The ground-state spin of Fe₆ as a doubly bridged pair of triangles

Sites 1, 2, 3 are Fe³⁺ (s = 5/2); sites 4, 5, 6 are Fe²⁺ (s = 2). H = Σ J Sᵢ·Sⱼ over 8 bonds (model values, cm⁻¹):
J = 60 on 1–2, 2–3
J = 10 on 1–3
J = −4 on 2–5, 3–4
J = 2 on 4–5, 4–6, 5–6
Without diagonalizing, which total spin from 1/2 to 27/2 has the least energy E(S)? M is the total Sᶻ.

Bounds are rounded outwards (lower ones down, upper ones up) unless marked “about”. Differences and the percentage come from the printed bounds.

Lieb–Mattis fails on the loop 1–2–3–1, with its 3 antiferromagnetic bonds. A best collinear state turns 2, 5 down and frustrates 1–3, 4–6, for an energy −876.5 + 2×70.5 = −735.5 and |M| = 9/2. Others tie with it at |M| = 1/2.

S(A) sums the spins on the sites A, and a ⊗ b → c gives the sizes of two spins and of their sum. In a coupled state Sᵢ acts as gᵢS(A) (projection theorem), with g = 1 at first. Joining A to B adds the energy K times the product S(A)·S(B), where K = Σ J gᵢgⱼ over the bonds between them:
  Align S(1,3) to 5: g = 1/2, inner bonds 10×6.25 = 62.5.
  S(1,3) with S₂, 5 ⊗ 5/2 → 5/2: product (8.75 − 30 − 8.75)/2 = −15, K = 2×60×(1/2) = 60, energy −900; g scales by (30 − 15)/8.75 = 12/7 and −5/7.
  S(1,2,3) with S₄, 5/2 ⊗ 2 → 9/2: product (24.75 − 8.75 − 6)/2 = 5, K = −4×(6/7) = −24/7, energy −120/7; g scales by (8.75 + 5)/24.75 = 5/9 and 4/9.
  S(1,2,3,4) with S₆, 9/2 ⊗ 2 → 7/2: product (15.75 − 24.75 − 6)/2 = −7.5, K = 2×(4/9) = 8/9, energy −20/3; g scales by (24.75 − 7.5)/15.75 = 23/21 and −2/21.
  S(1,2,3,4,6) with S₅, 7/2 ⊗ 2 → 3/2: product (3.75 − 15.75 − 6)/2 = −9, K = −4×(−575/1323) + 2×(92/189) + 2×(−2/21) = 1112/441, energy −1112/49.
So min E ≤ 62.5 − 900 − 120/7 − 20/3 − 1112/49 < −884.00, with S = 3/2. A matrix-product state certifies E(5/2) ≤ −885.73. Any sector with a lower bound above that is out.

Split H − 15M into solvable pieces, whose minima add up to a lower bound. M′ is a piece's own M:
  −4 S₂·S₅ is least at 5/2 ⊗ 2 → 9/2: 4×(−5) = −20
  −4 S₃·S₄ is least at 5/2 ⊗ 2 → 9/2: 4×(−5) = −20
  50 S₂·S(1,3) is least at 5/2 ⊗ 5 → 5/2: 50×(−15) = −750
  5 S(1,2,3)² − 15M′ is least at spin 1/2: 5×0.75 − 15×(1/2) = −3.75
  S(4,5,6)² − 12M′ is least at spin 5: 30 − 12×5 = −30
Bonds in several pieces get their full J: 50 + 10 = 60 on 1–2, 2–3. The pieces' fields total 15 on 1, 2, 3; 12 on 4, 5, 6. The field missing on single spins costs at most 3×3×2 = 18. Subtract the squares' s(s+1) terms, 149.25. The sum is −20 − 20 − 750 − 3.75 − 30 − 18 − 149.25 = −991, so at M = S, E(S) ≥ −991 + 15S. That reaches −885.73 at S ≈ 7.02, and excludes S ≥ 15/2.

A moment bound minimizes ⟨H⟩ requiring only ⟨O†O⟩ ≥ 0 for spin polynomials O of a given degree (at degree 3, scalars and vectors on connected sites), and that S² acts as S(S+1) in the moments used. Optimality adds two facts about a sector's lowest state: ⟨[H, Sᵢ·Sⱼ×Sₖ]⟩ = 0, and ⟨[O, [H, O]]⟩ ≥ 0 for O = Σ c Sᵢ·Sⱼ. Certified bounds on E(S) (costs are for S = 5/2), with a dash where one wasn't run:
S | multiplets | degree 1 (15 moments, <0.1 s) ≥ | degree 2 (135, <0.1 s) ≥ | + optimality (135, 0.1 s) ≥ | + degree 3 (526, 0.5 s) ≥ | trial ≤
1/2 | 160 | −1032.99 | −884.84 | – | – | –
3/2 | 293 | −1034.45 | −885.78 | −885.76 | −885.64 | −885.62
5/2 | 381 | −1035.18 | −885.91 | −885.88 | −885.74 | −885.73
7/2 | 416 | −1034.93 | −884.85 | −884.83 | −884.72 | −884.70
9/2 | 400 | −1033.50 | −882.38 | – | – | –
11/2 | 345 | −1024.11 | −869.88 | – | – | –
13/2 | 270 | −1007.17 | −854.94 | – | – | –
The spins not listed are already excluded.

Degree 1 removes none; degree 2 removes S = 1/2 and 7/2 to 13/2; optimality removes none; degree 3 removes S = 3/2. E(5/2) is enclosed to 0.01 cm⁻¹ (0.0011% of 885.73). So the ground state has S = 5/2, and not the collinear 1/2 or 9/2. The lowest level of another spin lies between −885.64 + 885.73 = 0.09 and −885.62 + 885.74 = 0.12 cm⁻¹ higher. In H − hM, no higher spin crosses before h = −884.72 + 885.73 = 1.01 cm⁻¹, about 1.1 T at g = 2 (0.9337 cm⁻¹ per tesla).

Uncertified mean ⟨Sᶻᵢ⟩ at M = S = 5/2 in the last relaxation (trial state in brackets): 1.71 (1.71) on {1}, −1.45 (−1.45) on {2}, 1.71 (1.71) on {3}, 1.32 (1.32) on {4}, −1.41 (−1.41) on {5}, 0.63 (0.63) on {6}. Over all sites they add up to M, apart from rounding.